Weighted clusters for the spin-1/2 Heisenberg model on the frustrated bilayer square-octagon lattice, J = (1, 1, 1, 1, 1)

Spins 1/2 sit on the infinite frustrated bilayer square-octagon lattice. Its 2D cell has eight sites (A1 to A8), and A5(0,−1) is A5 shifted by (0,−1) cells. Each cell's 28 bonds form five symmetry classes:
class 1, J₁ = 1: A1–A2, A1–A8, A2–A5, A3–A4, A3–A7, A4–A6, A5–A8, A6–A7 (in a layer, making squares)
class 2, J₂ = 1: A1–A5(0,−1), A2–A8(−1,0), A3–A6(−1,0), A4–A7(0,1) (in a layer, making dimers)
class 3, J₃ = 1: A1–A7, A2–A3, A4–A5, A6–A8 (rungs, making dimers)
class 4, J₄ = 1: A1–A3, A1–A6, A2–A4, A2–A7, A3–A5, A4–A8, A5–A6, A7–A8 (diagonals between the layers, making squares)
class 5, J₅ = 1: A1–A4(0,−1), A2–A6(−1,0), A3–A8(−1,0), A5–A7(0,1) (diagonals between the layers, making dimers)
H = Σ J Sᵢ·Sⱼ counts each bond once, with ħ = 1. Bound the ground-state energy per site, e.

Bounds are rounded outwards (lower ones down, upper ones up), and a tiny safety margin can shift even round values. Gaps and percentages come from the printed numbers.

Let c₁, c₂, c₃, c₄, c₅ be the means of ⟨S·S⟩ over each class. Then e = c₁ + 0.5 c₂ + 0.5 c₃ + c₄ + 0.5 c₅. Adding angular momenta shows 2c₁ + c₂ + 2c₄ + c₅ ≥ −2 on a six-arm star (A1, A2, A3, A6, A8, A4(0,−1), A5(0,−1)), c₂ + c₃ + c₅ ≥ −3/4 on a triangle (A1, A7, A4(0,−1)) and c₁ + c₃ + c₄ ≥ −3/4 on a triangle (A1, A3, A7). Multiplying by 1/3, 1/6 and 1/3 and summing gives e ≥ −1.0417.

Any state bounds e from above. These repeat a unit along the given cell vectors, perhaps with commuting or disjoint gates on top, so that interval arithmetic can evaluate them on the infinite lattice.
optimized unit | repeated by | e ≤
16 unentangled spins | (1,1) (1,−1) | −0.625 + 10⁻⁶
16 spins with 56 commuting gates exp(−iθSᶻSᶻ), one a bond, in local axes | (1,1) (1,−1) | −0.7598
one 16-site cluster | (1,1) (1,−1) | −0.7482
one 16-site cluster joined by three 4-site gates | (1,1) (1,−1) | −0.7890

For Anderson's cluster bound, spread one cell's total couplings, 8 for c₁, 4 for c₂, 4 for c₃, 8 for c₄ and 4 for c₅, over the matching terms in a cluster, to make an operator W. Averaged over its symmetry copies, ⟨W⟩ = 8e in the ground state, so e ≥ λ/8 for its lowest eigenvalue λ. The weights can be tuned, and other terms added with weights that cancel over equivalent places, since neither changes that average. These are six of 50 clusters tried with tuned weights, each the best trade-off of bound and simplicity in its size range, except V, picked as a weaker contrast:
I, a class-3 bond with four of its six neighbours: A1, A7, A4(0,−1), A5(0,−1), A2, A6
II, a class-3 bond with its six neighbours: A1, A7, A4(0,−1), A5(0,−1), A2, A3, A6, A8
III, a class-3 bond with its six neighbours and two further sites: A1, A7, A4(0,−1), A5(0,−1), A2, A3, A6, A8, A4, A5
IV, a class-3 bond with its six neighbours and four further sites: A1, A7, A4(0,−1), A5(0,−1), A2, A3, A6, A8, A4, A5, A1(0,1), A7(0,1)
V, a class-4 square with eight of its twelve neighbours: A1, A3, A5, A6, A2, A4, A7, A8, A1(0,1), A3(1,0), A5(0,−1), A6(−1,0)
VI, a class-1 square with its twelve neighbours: A1, A2, A5, A8, A3, A4, A6, A7, A1(0,1), A2(1,0), A5(0,−1), A8(−1,0), A3(1,0), A4(0,−1), A6(−1,0), A7(0,1)

The table has certified lower bounds on e, with the number of free weights in brackets. The gap is from a row's best bound to the best trial state's energy, relative to that energy's magnitude, 0.7890.
cluster | sites | bonds by class | equal weights | tuned weights | added pair terms | added four-site terms | gap | seconds
I | 6 | 2+2+2+2+2 | −1.1251 | −1.0365 (1) | none free | none free | 31% | <0.1
II | 8 | 4+2+4+4+2 | −0.8751 | −0.8751 (2) | none free | none free | 11% | 0.3
III | 10 | 8+2+5+8+2 | −0.9230 | −0.8751 (5) | −0.8751 (7) | −0.8751 (47) | 11% | 0.3
IV | 12 | 8+4+6+8+4 | −0.8605 | −0.8605 (2) | −0.8488 (4) | −0.8488 (20) | 7.6% | 0.8
V | 12 | 8+4+4+8+4 | −0.9257 | −0.9257 (1) | −0.9257 (2) | −0.9257 (14) | 17% | 0.4
VI | 16 | 8+8+8+8+8 | −0.8751 | −0.8487 (1) | none free | not run | 7.6% | 8
On VI, tuned weights close 31% of the gap from −0.8751 and added pair terms none. The 10 sites of III beat the 12 of V by 0.0506.

Number the sites of VI from 1 to 16. Each row's terms share its weight evenly.
for | terms | equal weight | mean in a ground state of that W | tuned weight
c₁ | 1–2, 1–4, 2–3, 3–4, 5–6, 5–8, 6–7, 7–8 | 8 | −0.375 | 8
c₂ | 1–11, 2–12, 3–9, 4–10, 5–15, 6–16, 7–13, 8–14 | 4 | 0.000 | 4
c₃ | 1–8, 2–5, 3–6, 4–7 | 2 | 0.250 | 5.8
c₃ | 9–16, 10–13, 11–14, 12–15 | 2 | −0.750 | −1.8
c₄ | 1–5, 1–7, 2–6, 2–8, 3–5, 3–7, 4–6, 4–8 | 8 | −0.375 | 8
c₅ | 1–14, 2–15, 3–16, 4–13, 5–12, 6–9, 7–10, 8–11 | 4 | 0.000 | 4
Equal weights let c₃ be −0.750 on 9–16 but 0.250 on the equivalent 1–8. Tuning gives these two terms the weights −0.45 and 1.5, and both means become 0.250 in a mixture of the tuned W's lowest states. For total Sᶻ = 0, 1, 2, 3, 4, W's lowest levels are −6.7892, −6.6842, −6.4600, −6.0724, −5.4120, and no other sector goes below the least of them. With these rounded weights, interval Cholesky factorization proves W ≥ −6.7893, so e ≥ −0.8487.

So −0.8487 ≤ e ≤ −0.7890, which is 0.1640 to 0.2237 below the unentangled state's −0.625. Diagonalizing 16 sites with periods (1,1) (1,−1) gives an uncertified −0.8486.
uncertified mean | optimum of cluster VI | best trial state | difference × coefficient in e
c₁ | −0.3245 | −0.3102 | 0.0143
c₂ | −0.3246 | −0.2936 | 0.0155
c₃ | 0.2500 | 0.2500 | 0.0000
c₄ | −0.3245 | −0.3102 | 0.0143
c₅ | −0.3246 | −0.2936 | 0.0155
The last column adds up to 0.0596, which differs from cluster VI's gap of 0.0597 owing to rounding.

Retuning cluster IV, without added terms, at other values of J₅ gives these bounds, beside some of its uncertified means:
J₅ | e ≥ | c₅
0.25 | −0.7529 | −0.23
0.5 | −0.7840 | −0.27
0.75 | −0.8200 | −0.31
1.25 | −0.9055 | −0.38
1.5 | −0.9551 | −0.41
2 | −1.0677 | −0.49
Used as a trial state at another J₅, the original ground state has energy e + (0.5 c₅)(J₅ − 1), which can't be below that row's bound. Since e ≤ −0.7890, J₅ = 2 gives c₅ ≥ (−1.0677 + 0.7890)/0.5 ≥ −0.558 and J₅ = 0.25 gives c₅ ≤ (−0.7529 + 0.7890)/(−0.375) ≤ −0.096.